Making a bootstrap see the offset charge of a loop of three Josephson junctions

Superconducting islands 1 and 2 and the ground, 0, are joined by the junctions 1–0, 1–2 and 2–0 (area 2). A junction of the default area, 1, has capacitance C and Josephson energy 0.5, in units of e²/2C. A further capacitance C joins each of 1–0 and 2–0. H = 4(n − g)ᵀc⁻¹(n − g) + V, where c is the capacitance matrix in units of C, nⱼ = −i ∂/∂φⱼ counts Cooper pairs, with no cut-off, the offset charges are g = (0.3, 0), and
  V = −0.5 cos φ₁ − cos φ₂ − 0.5 cos(φ₁ − φ₂).
Bound the ground energy E₀.

Bounds, including those on the charging energy, ε and the shift, are rounded outwards (lower ones down, upper ones up). Gaps and percentages come from the printed numbers.

Here c = [3, −1; −1, 4], so the charging energy at g = 0 is (16n₁² + 8n₁n₂ + 12n₂²)/11. With the offsets it is (400n₁² + 200n₁n₂ + 300n₂² − 240n₁ − 60n₂ + 36)/275. With uⱼ = exp(iφⱼ), n − g has the same commutators as n, so squares alone can't prove more than the ground energy at g = 0. But charges are integers, which makes each of these products P nonnegative:
  n₁(n₁ − 1), n₂(n₂ − 1), (n₁ + n₂)(n₁ + n₂ − 1), (n₁ − n₂)(n₁ − n₂ − 1)

Subtracting
  0.3n₁(n₁ − 1)
leaves the charging energy (635n₁² + 400n₁n₂ + 600n₂² − 315n₁ − 120n₂ + 72)/550, which is at least 0.0595 for all real n. Its offset can only raise the energy, so E₀ ≥ 0.0595 + min ε, where ε is the local energy of any exp F under (127n₁² + 80n₁n₂ + 120n₂²)/110 + V. Take
  F = 0.33 cos φ₁ + 0.52 cos φ₂ + 0.23 cos(φ₁ − φ₂)
  ∂₁F = −0.33 sin φ₁ − 0.23 sin(φ₁ − φ₂)
  ∂₂F = −0.52 sin φ₂ + 0.23 sin(φ₁ − φ₂)
  ε = (−551126 − 453160 cos φ₁ − 1084066 cos φ₂ + 138303 cos 2φ₁ + 137280 cos(φ₁ + φ₂) − 469080 cos(φ₁ − φ₂) + 324480 cos 2φ₂ + 132066 cos(2φ₁ − φ₂) + 191360 cos(φ₁ − 2φ₂) + 88343 cos(2φ₁ − 2φ₂))/2200000
A sum of squares proves ε ≥ −0.84, so E₀ ≥ −0.7805. On the charge states (0, −1), (0, 0), (0, 1), (1, −1), (1, 0),
  H = [1.44, −0.5, 0, −0.25, 0; −0.5, 36/275, −0.5, −0.25, −0.25; 0, −0.5, 276/275, 0, −0.25; −0.25, −0.25, 0, 356/275, −0.5; 0, −0.25, −0.25, −0.5, 196/275],
and the vector (0.31, 1, 0.43, 0.32, 0.45) gives E₀ ≤ −0.43.

Level L imposes ⟨O†O⟩ ≥ 0 on products of up to L of V's exponentials, or up to L − 1 and one charge, and ⟨O†PO⟩ ≥ 0 on products of up to L − 1. The duals are checked exactly. The gap is the distance to the best upper bound, relative to the shift E₀(g) − E₀(0) ≈ 0.0539.

L | free moments | lower bound without P | with P | gap | seconds
1 | 20 | −0.801 | −0.783 | 4.3 | 0.03
2 | 98 | −0.62599 | −0.57585 | 0.42 | 0.4
3 | 248 | −0.6097 | −0.5558 | 0.045 | 8

A trial state with all |nⱼ| ≤ 15 gives E₀ ≤ −0.5534. At g = 0, the last bound without P and a similar trial state put E₀(0) in [−0.6097, −0.6074], so the shift lies in [0.0516, 0.0563]. At level 2 the heaviest term with P is about 0.61 O†PO, with P = n₁(n₁ − 1) and O ≈ 1 − 0.1u₁ − 0.1u₂ + 0.1u₂⁻¹ − 0.1u₁⁻¹ − 0.1u₁u₂⁻¹ − 0.1u₁⁻¹u₂, rounded to tenths and without any smaller terms.

kept at level 2 (selected cases) | lower bound | part of the full gain
no P | −0.62599 | 0%
only ⟨P⟩ ≥ 0 | −0.61697 | 18.0%
only single islands' P | −0.57610 | 99.5%
only P = n₁(n₁ − 1) | −0.57610 | 99.5%
only P = n₂(n₂ − 1) | −0.62599 | 0%
only P = (n₁ + n₂)(n₁ + n₂ − 1) | −0.61630 | 19.3%
everything | −0.57585 | 100%

The last optimum without P has ⟨n⟩ = g, and its least ⟨P⟩ is ⟨n₁(n₁ − 1)⟩ = −0.070, which no integer charge allows.

As the first offset varies:

g₁ | E₀, from level 2 and a trial state
0 | [−0.626, −0.607]
0.1 | [−0.622, −0.600]
0.2 | [−0.605, −0.580]
0.4 | [−0.547, −0.528]